Masses 1, 1, 1 and 2 with charges 1, 1, 3 and 1 in a 3D trap, at coupling 0.2

In the 3D continuum (ħ = 1), with no exchange symmetry imposed,
H = p₁²/2 + p₂²/2 + p₃²/2 + p₄²/4 + r₁²/2 + r₂²/2 + 3r₃²/2 + r₄²/2 + 0.2/r₁₂ + 0.6/r₁₃ + 0.2/r₁₄ + 0.6/r₂₃ + 0.2/r₂₄ + 0.6/r₃₄.
Bound the lowest energy E.

Final and intermediate bounds are rounded outwards (lower ones down, upper ones up), with their coefficients rounded in the safe direction. Gaps come from the printed bounds.

1. No repulsion. Dropping the positive repulsion leaves independent oscillators, so E ≥ (3/2)(1 + 1 + √3 + √2/2) ≥ 6.658.

2. Tangents. By convexity in r², g/r ≥ 3g/(2d) − gr²/(2d³):
d = 2: 0.2/r₁₂ ≥ 0.15 − 0.025r₁₂²/2
d = 1.7: 0.6/r₁₃ ≥ 0.5294 − 0.123r₁₃²/2
d = 2: 0.2/r₁₄ ≥ 0.15 − 0.025r₁₄²/2
d = 1.7: 0.6/r₂₃ ≥ 0.5294 − 0.123r₂₃²/2
d = 1.7: 0.2/r₂₄ ≥ 0.1764 − 0.041r₂₄²/2
d = 1.5: 0.6/r₃₄ ≥ 0.6 − 0.178r₃₄²/2
The potential is then at least 2.1352 + Σ Kᵢⱼrᵢ·rⱼ/2, with K = [0.827, 0.025, 0.123, 0.025; 0.025, 0.811, 0.123, 0.041; 0.123, 0.123, 2.576, 0.178; 0.025, 0.041, 0.178, 0.756].

3. A sum of squares. For symmetric B and the mass matrix M, Σ ‖(∇ⱼ + (Br)ⱼ)ψ‖²/(2mⱼ) ≥ 0 says that the kinetic energy plus r·BM⁻¹Br/2 is at least (3/2)Σ Bᵢᵢ/mᵢ. B = [0.9, 0.01, 0.05, 0.01; 0.01, 0.89, 0.05, 0.02; 0.05, 0.05, 1.6, 0.08; 0.01, 0.02, 0.08, 1.21] leaves
K − BM⁻¹B = [0.01435, 0.0045, −0.0029, 0.00575; 0.0045, 0.0161, −0.0028, 0.007; −0.0029, −0.0028, 0.0078, 0.0001; 0.00575, 0.007, 0.0001, 0.01705],
which is diagonally dominant, hence nonnegative. Dropping it, E ≥ 2.1352 + (3/2)(0.9 + 0.89 + 1.6 + 1.21/2) ≥ 8.127.

4. A Gaussian trial state. In exp(−r·Cr/20), ⟨pᵢ²⟩ = 0.15Cᵢᵢ, and each Cartesian component has the covariance 5C⁻¹. A component of rᵢⱼ has the variance σ² = 5(C⁻¹ᵢᵢ + C⁻¹ⱼⱼ − 2C⁻¹ᵢⱼ), and ⟨1/rᵢⱼ⟩ = √(2/π)/σ. Take C = [9, 0, 1, 0; 0, 9, 1, 0; 1, 1, 16, 1; 0, 0, 1, 12], whose leading minors are 9, 81, 1278, 15255, with C⁻¹ = [1707, 12, −108, 9; 12, 1707, −108, 9; −108, −108, 972, −81; 9, 9, −81, 1278]/15255.
Kinetic energy: 0.075(9 + 9 + 16 + 12/2) = 3
Trap: (15/2)(1707 + 1707 + 3·972 + 1278)/15255 ≤ 3.7405
Repulsion: √(6102/π)·(0.2/√3390 + 0.6/√2895 + 0.2/√2967 + 0.6/√2895 + 0.2/√2967 + 0.6/√2412) ≤ 1.9964
So E ≤ 3 + 3.7405 + 1.9964 ≤ 8.737.

Result: 8.127 ≤ E ≤ 8.737. The gap is 29.3% of the trial energy's rise above step 1, 2.079.

Second case. With no exchange symmetry imposed,
H = p₁²/2 + p₂²/2 + p₃²/2 + p₄²/4 + r₁²/2 + r₂²/2 + 3r₃²/2 + r₄²/2 + 0.5/r₁₂ + 1.5/r₁₃ + 0.5/r₁₄ + 1.5/r₂₃ + 0.5/r₂₄ + 1.5/r₃₄.

1. No repulsion. As in the last case.

2. Tangents. By convexity in r², g/r ≥ 3g/(2d) − gr²/(2d³):
d = 2: 0.5/r₁₂ ≥ 0.375 − 0.063r₁₂²/2
d = 1.8: 1.5/r₁₃ ≥ 1.25 − 0.258r₁₃²/2
d = 2: 0.5/r₁₄ ≥ 0.375 − 0.063r₁₄²/2
d = 2: 1.5/r₂₃ ≥ 1.125 − 0.188r₂₃²/2
d = 2: 0.5/r₂₄ ≥ 0.375 − 0.063r₂₄²/2
d = 1.7: 1.5/r₃₄ ≥ 1.3235 − 0.306r₃₄²/2
The potential is then at least 4.8235 + Σ Kᵢⱼrᵢ·rⱼ/2, with K = [0.616, 0.063, 0.258, 0.063; 0.063, 0.686, 0.188, 0.063; 0.258, 0.188, 2.248, 0.306; 0.063, 0.063, 0.306, 0.568].

3. A sum of squares. B = [0.76, 0.03, 0.11, 0.04; 0.03, 0.81, 0.08, 0.04; 0.11, 0.08, 1.48, 0.15; 0.04, 0.04, 0.15, 1.02] leaves
K − BM⁻¹B = [0.0246, 0.0063, 0.0062, −0.0055; 0.0063, 0.0218, −0.0015, −0.003; 0.0062, −0.0015, 0.02785, −0.0001; −0.0055, −0.003, −0.0001, 0.0221],
which is diagonally dominant, hence nonnegative. Dropping it, E ≥ 4.8235 + (3/2)(0.76 + 0.81 + 1.48 + 1.02/2) ≥ 10.163.

4. A Gaussian trial state. Take C = [7, 0, 1, 1; 0, 7, 1, 1; 1, 1, 14, 2; 1, 1, 2, 9], whose leading minors are 7, 49, 672, 5712, with C⁻¹ = [835, 19, −49, −84; 19, 835, −49, −84; −49, −49, 427, −84; −84, −84, −84, 672]/5712.
Kinetic energy: 0.075(7 + 7 + 14 + 9/2) = 2.4375
Trap: (15/2)(835 + 835 + 3·427 + 672)/5712 ≤ 4.7571
Repulsion: √(2284.8/π)·(0.5/√1632 + 1.5/√1360 + 0.5/√1675 + 1.5/√1360 + 0.5/√1675 + 1.5/√1267) ≤ 4.3230
So E ≤ 2.4375 + 4.7571 + 4.3230 ≤ 11.518.

Result: 10.163 ≤ E ≤ 11.518. The gap is 27.9% of the trial energy's rise above step 1, 4.86.

Third case. With no exchange symmetry imposed,
H = p₁²/2 + p₂²/2 + p₃²/2 + p₄²/4 + r₁²/2 + r₂²/2 + 3r₃²/2 + r₄²/2 + 1/r₁₂ + 3/r₁₃ + 1/r₁₄ + 3/r₂₃ + 1/r₂₄ + 3/r₃₄.

1. No repulsion. Dropping the positive repulsion leaves independent oscillators, so E ≥ (3/2)(1 + 1 + √3 + √2/2) ≥ 6.65.

2. Tangents. By convexity in r², g/r ≥ 3g/(2d) − gr²/(2d³):
d = 2.2: 1/r₁₂ ≥ 0.681 − 0.094r₁₂²/2
d = 2: 3/r₁₃ ≥ 2.25 − 0.375r₁₃²/2
d = 2: 1/r₁₄ ≥ 0.75 − 0.125r₁₄²/2
d = 2: 3/r₂₃ ≥ 2.25 − 0.375r₂₃²/2
d = 2: 1/r₂₄ ≥ 0.75 − 0.125r₂₄²/2
d = 2: 3/r₃₄ ≥ 2.25 − 0.375r₃₄²/2
The potential is then at least 8.931 + Σ Kᵢⱼrᵢ·rⱼ/2, with K = [0.406, 0.094, 0.375, 0.125; 0.094, 0.406, 0.375, 0.125; 0.375, 0.375, 1.875, 0.375; 0.125, 0.125, 0.375, 0.375].

3. A sum of squares. B = [0.58, 0.05, 0.19, 0.09; 0.05, 0.58, 0.19, 0.09; 0.19, 0.19, 1.32, 0.2; 0.09, 0.09, 0.2, 0.76] leaves
K − BM⁻¹B = [0.02695, −0.00415, −0.0045, −0.0039; −0.00415, 0.02695, −0.0045, −0.0039; −0.0045, −0.0045, 0.0404, 0.0008; −0.0039, −0.0039, 0.0008, 0.03],
which is diagonally dominant, hence nonnegative. Dropping it, E ≥ 8.931 + (3/2)(0.58 + 0.58 + 1.32 + 0.76/2) ≥ 13.22.

4. A Gaussian trial state. Take C = [6, 1, 2, 1; 1, 6, 2, 1; 2, 2, 13, 3; 1, 1, 3, 7], whose leading minors are 6, 35, 415, 2580, with C⁻¹ = [463, −53, −55, −35; −53, 463, −55, −35; −55, −55, 235, −85; −35, −35, −85, 415]/2580.
Kinetic energy: 0.075(6 + 6 + 13 + 7/2) ≤ 2.138
Trap: (15/2)(463 + 463 + 3·235 + 415)/2580 ≤ 5.948
Repulsion: √(1032/π)·(1/√1032 + 3/√808 + 1/√948 + 3/√808 + 1/√948 + 3/√820) ≤ 7.466
So E ≤ 2.138 + 5.948 + 7.466 ≤ 15.56.

Result: 13.22 ≤ E ≤ 15.56. The gap is 26.3% of the trial energy's rise above step 1, 8.91.